8 to 63 fermions held together by anharmonic springs

N identical fermions move in the three-dimensional continuum at zero total momentum, with H = Σpᵢ²/2m + Σv(rᵢⱼ) over all pairs and v(r) = r² + 0.1 r⁴. Units are ħ = m = 1. They have four spin states. Bound the bottom E of the spectrum when these hold 2 + 2 + 2 + 2, 4 + 3 + 1 + 1, 9 + 6 + 6 + 3 or 20 + 15 + 15 + 13 particles.

Bounds are rounded outwards (lower ones down, upper ones up), with each boson energy in the summary rounded up. Gaps come from the printed numbers.

Pairs. At zero total momentum H is the sum over pairs of ap² + v with a = 2/N (Hall–Post), so an even pair is above that operator's lowest even level, and an odd pair above its lowest odd one. Even pairs outnumber odd ones by at most Σ(column − row) over the Young diagram whose columns are the spin populations.
Stars. H is also half the sum, over each choice of a central particle, of the others moving independently around it in ap² + v with a = 1/(N − 1) (Lévy-Leblond). They must fill its levels by Pauli's rule. Let Fₙ be the sum of the lowest n states; labels such as 1p count the levels within a partial wave. A spin state with n particles then contributes [(N − n)Fₙ + nFₙ₋₁]/2.
Upper bounds come from determinants of oscillator orbitals, the lowest being exp(−r²/2s), filled in the order x, y, z, xx, xy, xz, yy, …. With Q quanta, their internal kinetic energy is (Q + (3/2)(N − 1))/2s, and their potential energy is a sum of Talmi integrals Iₖ, the means of v in the densities r²ᵏ exp(−r²/2s). As v is convex in r², any tangent α + λr² lies below it, and that solvable problem bounds E from the same side (envelope theory).

N = 2 + 2 + 2 + 2. At a = 1/4 the even and odd levels are at least 1.583 and 2.688. The diagram gives 8, so at least 10 of the 28 pairs are odd, and E ≥ 18 × 1.583 + 10 × 2.688 ≥ 55.37. At a = 1/7 the lowest states are at or above 1.182 (1s) and 2.000 (1p ×3), so E ≥ 12 F₂ + 4 F₁ = 12 × 3.182 + 4 × 1.182 ≥ 42.91. The determinant has Q = 4 and ⟨H⟩ = 7.25/s + (33/2)I₀ + 7I₁ + (9/2)I₂. At s = 0.22, I₀, I₁, … ≈ 0.73260, 1.2694, 1.8449, so ⟨H⟩ ≈ 32.955 + 29.276 and E ≤ 62.24. The tangent at r = 0.975 has α ≈ −0.09037 and λ ≈ 1.190, so E ≥ 28α + 14.5√(16λ) ≥ 60.74.

N = 4 + 3 + 1 + 1. At a = 2/9 the even and odd levels are at least 1.488 and 2.525. The diagram gives −1, so on average at least 18.5 of the 36 pairs are odd, and E ≥ 17.5 × 1.488 + 18.5 × 2.525 ≥ 72.75. At a = 1/8 the lowest states are at or above 1.103 (1s) and 1.865 (1p ×3), so E ≥ 2.5 F₄ + 5 F₃ + 1.5 F₂ + 8 F₁ = 2.5 × 6.698 + 5 × 4.833 + 1.5 × 2.968 + 8 × 1.103 ≥ 54.18. The determinant has Q = 5 and ⟨H⟩ = 8.5/s + 16I₀ + (35/2)I₁ + (5/2)I₂. At s = 0.209, I₀, I₁, … ≈ 0.6925, 1.198, 1.738, so ⟨H⟩ ≈ 40.67 + 36.39 and E ≤ 77.06. The tangent at r = 0.958 has α ≈ −0.084229 and λ ≈ 1.1836, so E ≥ 36α + 17√(18λ) ≥ 75.43.

N = 9 + 6 + 6 + 3. At a = 1/12 the even and odd levels are at least 0.895 and 1.509. The diagram gives −42, so at least 159 of the 276 pairs are odd, and E ≥ 117 × 0.895 + 159 × 1.509 ≥ 344.6. At a = 1/23 the lowest states are at or above 0.641 (1s), 1.078 (1p ×3) and 1.522 (1d ×5), so E ≥ 7.5 F₉ + 4.5 F₈ + 18 F₆ + 6 F₅ + 10.5 F₃ + 1.5 F₂ = 7.5 × 11.485 + 4.5 × 9.963 + 18 × 6.919 + 6 × 5.397 + 10.5 × 2.797 + 1.5 × 1.719 ≥ 319.8. The determinant has Q = 29 and ⟨H⟩ = 31.75/s + (4961/64)I₀ + (1959/16)I₁ + (483/32)I₂ + (775/16)I₃ + (801/64)I₄. At s = 0.131, I₀, I₁, … ≈ 0.4187, 0.7151, 1.025, 1.349, 1.686, so ⟨H⟩ ≈ 242.4 + 221.9 and E ≤ 464.3. The tangent at r = 0.863 has α ≈ −0.05547 and λ ≈ 1.149, so E ≥ 276α + 63.5√(48λ) ≥ 456.2.

N = 20 + 15 + 15 + 13. At a = 2/63 the even and odd levels are at least 0.5458 and 0.9170. The diagram gives −394, so on average at least 1173.5 of the 1953 pairs are odd, and E ≥ 779.5 × 0.5458 + 1173.5 × 0.9170 ≥ 1501. At a = 1/62 the lowest states are at or above 0.3868 (1s), 0.6485 (1p ×3), 0.9130 (1d ×5), 0.9174 (2s), 1.1803 (1f ×7) and 1.1875 (2p ×3), so E ≥ 21.5 F₂₀ + 10 F₁₉ + 48 F₁₅ + 15 F₁₄ + 25 F₁₃ + 6.5 F₁₂ = 21.5 × 19.6393 + 10 × 18.4518 + 48 × 13.7162 + 15 × 12.5359 + 25 × 11.3556 + 6.5 × 10.1753 ≥ 1803. The determinant has Q = 129 and ⟨H⟩ = 111/s + ⟨V⟩. At s = 0.082, ⟨H⟩ ≈ 1353.7 + 1249.5 and E ≤ 2604. The tangent at r = 0.777 has α ≈ −0.036449 and λ ≈ 1.1207, so E ≥ 1953α + 222√(126λ) ≥ 2566.

Summary. The first bound puts every pair in the even level. The gap is between the best lower bound and the upper one, relative to the trial state's kinetic energy.
N | no Pauli rule | parity | stars | envelope | upper bound | gap
2 + 2 + 2 + 2 | 44.32 | 55.37 | 42.91 | 60.74 | 62.24 | 4.6% (envelope)
4 + 3 + 1 + 1 | 53.56 | 72.75 | 54.18 | 75.43 | 77.06 | 4.0% (envelope)
9 + 6 + 6 + 3 | 247.0 | 344.6 | 319.8 | 456.2 | 464.3 | 3.3% (envelope)
20 + 15 + 15 + 13 | 1065 | 1501 | 1803 | 2566 | 2604 | 2.8% (envelope)
Subtracting the energy of a Gaussian state of as many bosons proves that antisymmetry costs at least 60.74 − 44.36 = 16.38 for N = 8, 75.43 − 53.63 = 21.80 for N = 9, 456.2 − 247.2 = 209.0 for N = 24 and 2566 − 1067 = 1499 for N = 63.